Temple's inequality for Rydberg atoms with blockade on an open chain of four sites

The bonds ⟨ij⟩ are 1–2, 2–3, 3–4. Each atom is 0 or 1 (excited, at energy δ), and bonded atoms are never both excited. Each allowed flip has amplitude −g. Enclose the lowest eigenvalue E₀ for
  (a) g = 1; δ = 4
  (b) g = 1; δ = −2

Bounds on energies and overlaps are rounded outwards (lower ones down, upper ones up). Percentages come from the rounded numbers as printed.

(a) No off-diagonal element is positive, so by Perron–Frobenius some ground state is nonnegative and has every symmetry. Up to the site permutation (1 4)(2 3), the amplitudes (with their weights) are ψ₁ on 0000 (1), ψ₂ on 1000 (2), ψ₃ on 0100 (2), ψ₄ on 1010 (2), ψ₅ on 1001 (1). The weight w counts the configurations that share an amplitude. H is symmetric for the squared norm Σ wψ², and ⟨H⟩ = Σ wψ(Hψ)/Σ wψ². On the amplitudes, H acts as
  (Hψ)₁ = −2ψ₂ − 2ψ₃
  (Hψ)₂ = −ψ₁ + 4ψ₂ − ψ₄ − ψ₅
  (Hψ)₃ = −ψ₁ + 4ψ₃ − ψ₄
  (Hψ)₄ = −ψ₂ − ψ₃ + 8ψ₄
  (Hψ)₅ = −2ψ₂ + 8ψ₅

Delete row and column 1. What is left maps (2, 1, 1, 1) to (6, 3, 5, 4), so none of its levels is below the smallest entry-by-entry ratio of the second vector to the first (Barta). By interlacing, the second level of these equations is at least β = 3. Then ⟨(H − E₀)(H − β)⟩ ≥ 0 gives E₀ ≥ ⟨H⟩ − σ²/(β − ⟨H⟩), for a state of variance σ² with ⟨H⟩ < β (Temple), while E₀ ≤ ⟨H⟩.

ψ = (4, 1, 1, 0, 0) has Hψ = (−4, 0, 0, −2, −2), and
  ⟨ψ|ψ⟩ = 16 + 2 + 2 = 20
  ⟨ψ|Hψ⟩ = −16
  ⟨Hψ|Hψ⟩ = 16 + 8 + 4 = 28
So ⟨H⟩ = −16/20 = −4/5 = −0.8 and σ² = 28/20 − (16/20)² = 0.76. In terms of the three sums, Temple's bound is (β⟨ψ|Hψ⟩ − ⟨Hψ|Hψ⟩)/(β⟨ψ|ψ⟩ − ⟨ψ|Hψ⟩), so E₀ ≥ [3·(−16) − 28]/[3·20 + 16] = −1.

ψ = (14, 3, 3, 1, 1) has Hψ = (−12, −4, −3, 2, 2), and
  ⟨ψ|ψ⟩ = 196 + 18 + 18 + 2 + 1 = 235
  ⟨ψ|Hψ⟩ = −168 − 24 − 18 + 4 + 2 = −204
  ⟨Hψ|Hψ⟩ = 144 + 32 + 18 + 8 + 4 = 206
So ⟨H⟩ = −204/235 ≤ −0.8680 and σ² = 206/235 − (204/235)² ≈ 0.1230. Then E₀ ≥ [3·(−204) − 206]/[3·235 + 204] = −818/909 ≥ −0.8999. This state's squared overlap with the ground state is at least (β − ⟨H⟩)/(β − E₀) (Eckart), and so by the lower bound at least 0.991.

Hence −0.8999 ≤ E₀ ≤ −0.8680, a gap of 3.7% of the trial energy's depth below the best unsymmetrized configuration (at 0). Numerically (uncertified) E₀ ≈ −0.8810, so the lower bound has 59% of the slack.

(b) Now
  (Hψ)₁ = −2ψ₂ − 2ψ₃
  (Hψ)₂ = −ψ₁ − 2ψ₂ − ψ₄ − ψ₅
  (Hψ)₃ = −ψ₁ − 2ψ₃ − ψ₄
  (Hψ)₄ = −ψ₂ − ψ₃ − 4ψ₄
  (Hψ)₅ = −2ψ₂ − 4ψ₅

Delete row and column 2. What is left maps (1, 2, 4, 1) to (−4, −9, −18, −4), so β = −9/2.

ψ = (1, 2, 1, 2, 3) has Hψ = (−6, −10, −5, −11, −16), and
  ⟨ψ|ψ⟩ = 1 + 8 + 2 + 8 + 9 = 28
  ⟨ψ|Hψ⟩ = −6 − 40 − 10 − 44 − 48 = −148
  ⟨Hψ|Hψ⟩ = 36 + 200 + 50 + 242 + 256 = 784
So ⟨H⟩ = −148/28 = −37/7 ≤ −5.2857 and σ² = 784/28 − (148/28)² ≈ 0.0612. Then E₀ ≥ [−(9/2)·(−148) − 784]/[−(9/2)·28 + 148] = −59/11 ≥ −5.3637.

ψ = (5, 9, 5, 11, 14) has Hψ = (−28, −48, −26, −58, −74), and
  ⟨ψ|ψ⟩ = 25 + 162 + 50 + 242 + 196 = 675
  ⟨ψ|Hψ⟩ = −140 − 864 − 260 − 1276 − 1036 = −3576
  ⟨Hψ|Hψ⟩ = 784 + 4608 + 1352 + 6728 + 5476 = 18948
So ⟨H⟩ = −3576/675 = −1192/225 ≤ −5.2977 and σ² = 18948/675 − (3576/675)² ≈ 0.0047. Then E₀ ≥ [−(9/2)·(−3576) − 18948]/[−(9/2)·675 + 3576] = −1904/359 ≥ −5.3037. This state's squared overlap with the ground state is at least 0.992.

Hence −5.3037 ≤ E₀ ≤ −5.2977, a gap of 0.46% of the trial energy's depth below the best unsymmetrized configuration (at −4). Numerically E₀ ≈ −5.29890, so the lower bound has 80% of the slack.